Symmetry sectors of the spin-1/2 XXZ model on a bow tie

The bonds ⟨ij⟩ are 1–2, 1–3, 2–3, 3–4, 3–5, 4–5. H = Σ J [SᵢˣSⱼˣ + SᵢʸSⱼʸ + Δ SᵢᶻSⱼᶻ], in the sector whose total Sᶻ is N below its maximum. Enclose the lowest eigenvalue E₀, and find its symmetry, for
  (a) N = 2; J = 4; Δ = 1/2
  (b) N = 2; J = 4 on 1–2, 4–5 and 8 elsewhere; Δ = 1
  (c) N = 2; J = 4; Δ = −1/2
  (d) N = 2; J = 8 on 1–2, 4–5 and 4 elsewhere; Δ = −2

Bounds are rounded outwards (lower ones down, upper ones up), and the distance from E₀ to the levels of any other sector is rounded down.

(a) Split the 10 states by their signs under the site swap (1 2)(4 5) and the site swap (1 4)(2 5). In a sector, the amplitudes of a few configurations fix the rest, and each row below gives Hψ at one of them.

Sector (+ +), on ↓↓↑↑↑, ↓↑↓↑↑, ↓↑↑↓↑, ↓↑↑↑↓: [[1, 4, 0, 0], [2, 1, 2, 2], [0, 4, −1, 4], [0, 4, 4, −1]]. Its characteristic polynomial is x⁴ − 42x² − 48x + 185 = (x + 5)(x³ − 5x² − 17x + 37). At x = −4 − u, x³ − 5x² − 17x + 37 is −(u³ + 17u² + 71u + 39), which has no zero for u ≥ 0. The lowest root is −5.

Sector (+ −), on ↓↓↑↑↑, ↓↑↓↑↑: [[1, 4], [2, 1]]. Each diagonal entry, less the sizes of the rest of its row, gives the start of a Gershgorin disc: −3, −1. So no level is below −3.

Sector (− +), on ↓↑↓↑↑, ↓↑↑↓↑: [[−3, 2], [4, −1]]. Its polynomial is x² + 4x − 5 = (x − 1)(x + 5). The lowest root is −5.

Sector (− −), on ↓↑↓↑↑, ↓↑↑↑↓: [[−3, 2], [4, −1]]. Its polynomial is that of (− +).

So E₀ = −5, in sectors (+ +), (− +) and (− −). Every level of the other sector is at least 2.00 higher.

(b) Split the 10 states by their signs under the site swap (1 2)(4 5) and the site swap (1 4)(2 5).

Sector (+ +), on ↓↓↑↑↑, ↓↑↓↑↑, ↓↑↑↓↑, ↓↑↑↑↓: [[2, 8, 0, 0], [4, −2, 4, 4], [0, 8, −2, 4], [0, 8, 4, −2]]. Its polynomial is x⁴ + 4x³ − 112x² − 400x + 1200 = (x − 10)(x − 2)(x + 6)(x + 10). The lowest root is −10.

Sector (+ −), on ↓↓↑↑↑, ↓↑↓↑↑: [[2, 8], [4, −2]]. Gershgorin's discs start at −6, −6. So no level is below −6.

Sector (− +), on ↓↑↓↑↑, ↓↑↑↓↑: [[−6, 4], [8, −2]]. Its polynomial is x² + 8x − 20 = (x − 2)(x + 10). The lowest root is −10.

Sector (− −), on ↓↑↓↑↑, ↓↑↑↑↓: [[−6, 4], [8, −2]]. Its polynomial is that of (− +).

So E₀ = −10, in sectors (+ +), (− +) and (− −). Every level of the other sector is at least 4.00 higher.

(c) Split the 10 states by their signs under the site swap (1 2)(4 5) and the site swap (1 4)(2 5).

Sector (+ +), on ↓↓↑↑↑, ↓↑↓↑↑, ↓↑↑↓↑, ↓↑↑↑↓: [[−1, 4, 0, 0], [2, 3, 2, 2], [0, 4, 1, 4], [0, 4, 4, 1]]. Its polynomial is x⁴ − 4x³ − 38x² − 12x + 117 = (x + 3)²(x² − 10x + 13). The factor x² − 10x + 13 first vanishes at 5 − 2√3 ≈ 1.54. The lowest root is −3.

Sector (+ −), on ↓↓↑↑↑, ↓↑↓↑↑: [[−1, 4], [2, 3]]. Its polynomial is x² − 2x − 11. The lowest root is 1 − 2√3 ≈ −2.4641.

Sector (− +), on ↓↑↓↑↑, ↓↑↑↓↑: [[−1, 2], [4, 1]]. Its polynomial is x² − 9 = (x − 3)(x + 3). The lowest root is −3.

Sector (− −), on ↓↑↓↑↑, ↓↑↑↑↓: [[−1, 2], [4, 1]]. Its polynomial is that of (− +).

So E₀ = −3, in sectors (+ +), (− +) and (− −). Every level of the other sector is at least 0.53 higher.

(d) Split the 10 states by their signs under the site swap (1 2)(4 5) and the site swap (1 4)(2 5).

Sector (+ +), on ↓↓↑↑↑, ↓↑↓↑↑, ↓↑↑↓↑, ↓↑↑↑↓: [[−8, 4, 0, 0], [2, 8, 2, 2], [0, 4, 8, 8], [0, 4, 8, 8]]. Its polynomial is x⁴ − 16x³ − 88x² + 1024x = x(x³ − 16x² − 88x + 1024). At x = −8.51 − u, x³ − 16x² − 88x + 1024 is −(u³ + 41.53u² + 401.5803u + 2.13…), and at x = −8.5 it has the other sign, 1.875. The factor x vanishes at 0. So the lowest root lies between −8.51 and −8.5.

Sector (+ −), on ↓↓↑↑↑, ↓↑↓↑↑: [[−8, 4], [2, 8]]. Its polynomial is x² − 72. The lowest root is −6√2 ≈ −8.4853.

Sector (− +), on ↓↑↓↑↑, ↓↑↑↓↑: [[0, 2], [4, 8]]. Gershgorin's discs start at −2, 4. So no level is below −2.

Sector (− −), on ↓↑↓↑↑, ↓↑↑↑↓: [[0, 2], [4, 8]]. Gershgorin's discs start at −2, 4. So no level is below −2.

So −8.51 ≤ E₀ ≤ −8.5, in sector (+ +). Every level of the other sectors is at least 0.01 higher.